The best order of 6 unequal parallel dipoles in a linear harmonic trap

6 classical particles move on the x axis: 3 of kind A (moment q = 2, trap energy x²), 1 of kind B (moment q = 6, trap energy 3x²) and 2 of kind C (moment q = 9, trap energy 4.5x²). A pair at distance r adds qq′/r³. Find the order in the ground state, and enclose its energy E₀.

Bounds, including the cost of other orders, are rounded outwards (lower ones down, upper ones up), and the closest rival's energy down and its slack up. Percentages come from the printed bounds.

Clusters first. Write each trap energy as kx²/2. The k total 30, so Lagrange's identity bounds the trap energy below by Σ_pairs kk′r²/60, and each pair can be minimized alone.
pair | number | energy | best r | minimum
AA | 3 | (1/15)r² + 4/r³ | 2.46 | 0.6721
AB | 3 | (1/5)r² + 12/r³ | 2.46 | 2.0164
AC | 6 | (3/10)r² + 18/r³ | 2.46 | 3.0246
BC | 2 | (9/10)r² + 54/r³ | 2.46 | 9.0738
CC | 1 | (27/20)r² + 81/r³ | 2.46 | 13.6107
So E₀ ≥ 57.97. The sum of a triple's three such pair energies has the minimum (certified as below) AAA 2.662 (×1), ABA 5.525 (×3), ACA 7.584 (×6), ACB 16.477 (×6), ACC 23.018 (×3), BCC 40.961 (×1). Each pair lies in 4 triples, and dividing the total by 4 gives E₀ ≥ 68.40. The 15 clusters of 4, divided by 6, give 79.32. The 6 clusters of 5, divided by 4, give 90.21.

In a fixed order each pair energy is convex in x′ − x, so it lies above its tangent at trial positions, a constant force 3qq′/r⁴. The particles then decouple. With G the net force on one from the others, minimizing kx²/2 − Gx gives E ≥ E_trial − Σ (kx − G)²/(2k) for that whole order. Take AACCBA at −3.93, −2.77, −1.3, 0.5, 2.21, 3.72. For each later particle, a row gives the distance, the pair energy and the force on that particle.
A₁ | 1.16, 2.56263, 6.627 | 2.63, 0.98948, 1.129 | 4.43, 0.20704, 0.14 | 6.14, 0.05184, 0.025 | 7.65, 0.00893, 0.004
A₂ | 1.47, 5.66657, 11.564 | 3.27, 0.51479, 0.472 | 4.98, 0.09716, 0.059 | 6.49, 0.01463, 0.007
C₃ | 1.8, 13.88889, 23.148 | 3.51, 1.24874, 1.067 | 5.02, 0.14229, 0.085
C₄ | 1.71, 10.79954, 18.947 | 3.22, 0.53914, 0.502
B₅ | 1.51, 3.48538, 6.925
particle | G | kx | slack
A₁ | −7.925 | −7.86 | 0.00106
A₂ | −5.475 | −5.54 | 0.00106
C₃ | −11.607 | −11.7 | 0.000481
C₄ | 4.311 | 4.5 | 0.00198
B₅ | 13.173 | 13.26 | 0.000631
A₆ | 7.523 | 7.44 | 0.00172
The rows' pair energies sum to 3.81992 + 6.29315 + 15.27992 + 11.33868 + 3.48538, and the trap adds 60.33850. The minimum for AACCBA is therefore in [100.5486, 100.5556].

trial for AACCBA | lower | upper | gap/E₀
equal spacing 1.5 from −4.05, matched to the equilibrium | 21 | 107 | 86%
equilibrium rounded to 0.1 | 98.0 | 100.7 | 2.7%
equilibrium rounded to 0.01 | 100.5486 | 100.5556 | 0.0070%
equilibrium rounded to 0.001 | 100.55441 | 100.55500 | 0.00059%
Measured from the final upper bound, the cluster bounds leave 42%, 32%, 21% and 10%.

The closest rival, AABCCA, taken at −4.09, −2.95, −1.63, 0.02, 1.84, 3.53, has the unbalanced forces −0.144, 0.344, −0.404, 0.057, 0.231, −0.023, so it can't go below its energy less its slack, 102.025 − 0.052 = 101.973. Certifying all 30 orders (up to reflection) at their equilibria, in interval arithmetic, took 0.05 s. The table has the lowest 14 and the highest two.
rank | order | spacings | E, at least
1 | AACCBA | 1.16, 1.47, 1.80, 1.71, 1.51 | 100.55497
2 | AABCCA | 1.15, 1.31, 1.65, 1.82, 1.69 | 102.02
3 | AACBCA | 1.16, 1.46, 1.63, 1.65, 1.68 | 103.12
4 | ABACCA | 1.49, 1.20, 1.29, 1.81, 1.68 | 105.24
5 | AAACCB | 1.13, 1.00, 1.36, 1.78, 1.79 | 105.50
6 | ABCACA | 1.51, 1.69, 1.28, 1.30, 1.67 | 105.54
7 | AACCAB | 1.16, 1.47, 1.78, 1.33, 1.26 | 105.75
8 | AACACB | 1.15, 1.45, 1.28, 1.28, 1.77 | 107.88
9 | ACABCA | 1.66, 1.28, 1.15, 1.63, 1.67 | 108.88
10 | AAACBC | 1.12, 1.00, 1.35, 1.61, 1.69 | 109.59
11 | AAABCC | 1.12, 0.99, 1.21, 1.61, 1.86 | 109.88
12 | AABCAC | 1.14, 1.31, 1.64, 1.30, 1.33 | 109.98
13 | ACACAB | 1.66, 1.29, 1.27, 1.32, 1.25 | 110.91
14 | AABACC | 1.13, 1.29, 1.16, 1.27, 1.85 | 111.47
29 | CAABAC | 1.26, 0.86, 1.10, 1.13, 1.29 | 129.00
30 | CAAABC | 1.25, 0.85, 0.84, 1.09, 1.63 | 132.00
The first equilibrium's energy is at most 100.55498. So 100.55497 ≤ E₀ ≤ 100.55498, and the ground state is AACCBA. Any inequivalent order costs at least 1.4 more, about 1.4% of E₀.